A bulk donor with uniaxial chiral spin–orbit coupling

In effective atomic units, H = ½p² + 1.5(σ_xp_x + σ_yp_y) + ½σ_zp_z − 1/r, with Pauli matrices σ. Enclose E, the lowest level with J_z = L_z + σ_z/2 = 1/2, in the 3D continuum.

Bounds are rounded outwards (lower ones down, upper ones up). Gaps and percentages come from the printed numbers.

Without the attraction, H₀ has the lowest band ½p² − √((1.5p_x)² + (1.5p_y)² + (½p_z)²). Its minimum is at |p| = 1.5, where the energy is E₀ = −1.5²/2 = −1.125.

Absorbing the coupling into a matrix gauge field costs at most (0.25 + 2.25 + 2.25)/2, so the diamagnetic inequality gives E ≥ −0.5 − 2.375 = −2.875. Giving 0.195p² to the attraction puts its lowest level in this sector, n = 1, at −0.5/0.39. Then the band of H₀ − 0.195p² starts at −1.5²/1.22 = −225/122. Together, E ≥ −3.1264. From above, the trial function e^(−λr) with nℓ, m, spin = 1s, 0, ↑ has ⟨H⟩ = 0.5λ² − λ, and λ = 1 gives E ≤ −0.5.

To prove E ≥ ε, show that H − ε has no negative eigenvalue. For a share t of the kinetic energy, write H − ε = [t(p² + λ²)/2 − 1/r] + W. The bracket is diagonal in the Sturmians, which are Coulomb functions with the common exponent λ and ⟨1/r⟩ = 1, here times i^ℓ. Its entries are tλn − 1, with n = radial nodes + ℓ + 1, so only the first few are negative. If W ≥ 0, then W ≥ WP(PWP)⁻¹PW for any projector P (Aronszajn), and with P on a few Sturmians that leaves a finite matrix. For one function φ, with w = ⟨s, Wφ⟩ on each Sturmian s, the determinant changes sign, so that one negative eigenvalue is lifted, if ⟨φ, Wφ⟩ + Σw²/(tλn − 1) < 0. Sturmians left out of a table have w = 0.

Take t = 0.32, λ = 2.2 and ε = −2.43. Then the band of H₀ − 0.16p² starts at −1.5²/1.36 = −225/136. That is at least ε + tλ²/2 = −1.6556, so W ≥ 0. For the single Sturmian φ with nℓ, m, spin = 1s, 0, ↑,
  Wφ = [1.496/r + 0.01 + 1.5(σ_xp_x + σ_yp_y) + ½σ_zp_z]φ.
The table has each operator's element between s and φ at λ = 1. By scaling, w is their sum with the weights 0.01/2.2 ≈ 0.0045455, 1.5 and 0.5, plus 1.496 for s = φ.
s (nℓ, m, spin) | overlap | σ_xp_x + σ_yp_y | σ_zp_z | w | tλn − 1 | w²/(tλn − 1)
1s, 0, ↑ | 1 | 0 | 0 | 1.501 | −0.296 | −7.611
2s, 0, ↑ | −√2/2 | 0 | 0 | −0.003214 | 0.408 | 2.5e-5
2p, 1, ↓ | 0 | −1 | 0 | −1.500 | 0.408 | 5.515
2p, 0, ↑ | 0 | 0 | √2/2 | 0.3536 | 0.408 | 0.3065
The last column and ⟨φ, Wφ⟩ = 1.501 add up to −0.29 < 0. That lifts the bracket's only negative entry, so E ≥ −2.43.

A mixture φ = Σ c·s does better, at t = 0.28, λ = 2 and ε = −2.2. Then the band of H₀ − 0.14p² starts at −1.5²/1.44 = −1.5625. That covers ε + tλ²/2 = −1.64. With ⟨X⟩ for ⟨s, Xφ⟩ at λ = 2,
  w = ⟨s, Wφ⟩ = 1.44·n·c + 0.2⟨1⟩ + 1.5⟨σ_xp_x + σ_yp_y⟩ + 0.5⟨σ_zp_z⟩.
s (nℓ, m, spin) | c | ⟨1⟩ | ⟨σ_xp_x + σ_yp_y⟩ | ⟨σ_zp_z⟩ | w | tλn − 1 | w²/(tλn − 1)
1s, 0, ↑ | 20 | 10.00 | −9.000 | −1.414 | 16.59 | −0.44 | −625.5
2s, 0, ↑ | 0 | −7.071 | 0 | 0 | −1.414 | 0.12 | 16.66
2p, 1, ↓ | 9 | 9.000 | −20.00 | 0 | −2.280 | 0.12 | 43.32
2p, 0, ↑ | −2 | −2.0000 | 0 | 14.142 | 0.9110 | 0.12 | 6.916
3s, 0, ↑ | 0 | 0 | 5.196 | 0.8165 | 8.202 | 0.68 | 98.93
3p, 1, ↓ | 0 | −4.500 | 0 | 0 | −0.9000 | 0.68 | 1.2
3p, 0, ↑ | 0 | 1.000 | 0 | 0 | 0.2000 | 0.68 | 0.059
3d, 1, ↓ | 0 | 0 | 2.8284 | −9.0000 | −0.2574 | 0.68 | 0.097
3d, 0, ↑ | 0 | 0 | 7.348 | −2.309 | 9.868 | 0.68 | 143.2
Here Σ cw = 309.5 and the last column sums to −315.1. Their total is negative, so E ≥ −2.2.

Now P takes all Sturmians with n ≤ N. The upper bound is Rayleigh–Ritz's in the same shells, with its own λ, and both are checked in interval arithmetic.
N | functions | λ | t | lower | upper | gap/binding | seconds, given λ
1 | 1 | 2.2 | 0.32 | −2.43 | −0.5 | 2.2 | 0.008
2 | 4 | 2.1 | 0.27 | −2.16 | −1.74 | 0.49 | 0.008
3 | 9 | 2.1 | 0.247 | −2.041 | −1.906 | 0.16 | 0.009
5 | 25 | 2.1 | 0.235 | −1.9922 | −1.9823 | 0.011 | 0.01
7 | 49 | 2.1 | 0.234 | −1.98851 | −1.98789 | 7.2e-4 | 0.02
10 | 100 | 2.1 | 0.234 | −1.9882745 | −1.9882665 | 9.3e-6 | 0.03
14 | 196 | 2.1 | 0.23 | −1.988271539 | −1.988271516 | 2.7e-8 | 0.04
The binding energy obeys 0.863271516 ≤ E₀ − E ≤ 0.863271539, and relative gaps use its lower end. The earlier lower bounds fall short of the best upper one by 103% (diamagnetic inequality), 132% (shared kinetic energy), 51% (one-function projection) and 25% (mixture).

Perturbation theory from −1/2 adds −2.375 (ℓ = 1) at second order. Its total, −2.875, is below the best lower bound by 103% of the binding energy.

Keeping only the lowest angular momenta, at N = 7 and the same λ, with t searched afresh:
max ℓ | its weight in ψ at N = 14 (uncertified) | lower | upper
0 | 0.4976 | −2.41 | −0.4
1 | 0.4021 | −2.13 | −1.83
2 | 0.0706 | −2.032 | −1.940
3 | 0.0236 | −1.9973 | −1.9789
4 | 0.0045 | −1.9904 | −1.9855

The best Ritz function's moments (uncertified), with the first trial's in brackets, are ⟨1/r⟩ ≈ 1.39 (1.00), ⟨r⟩ ≈ 1.04 (1.50), ⟨σ_xp_x + σ_yp_y⟩ ≈ −1.69 (0), ⟨σ_zp_z⟩ ≈ −0.0960 (0) and ⟨σ_z⟩ ≈ 0.159 (1.00).

Other levels, bounded the same way:
sector | level | lower | upper | level − E ≥ | ≤
J_z = 3/2 | 1 | −1.58101 | −1.58100 | 0.40726 | 0.40728
J_z = 5/2 | 1 | −1.44613 | −1.44612 | 0.54214 | 0.54216

Varying a factor on the coupling:
factor | E₀ | binding at least | at most
0.3 | −0.10125 | 0.58249 | 0.58250
0.7 | −0.55125 | 0.75282 | 0.75283
1 | −1.125 | 0.86327 | 0.86328
1.4 | −2.205 | 0.98518 | 0.98519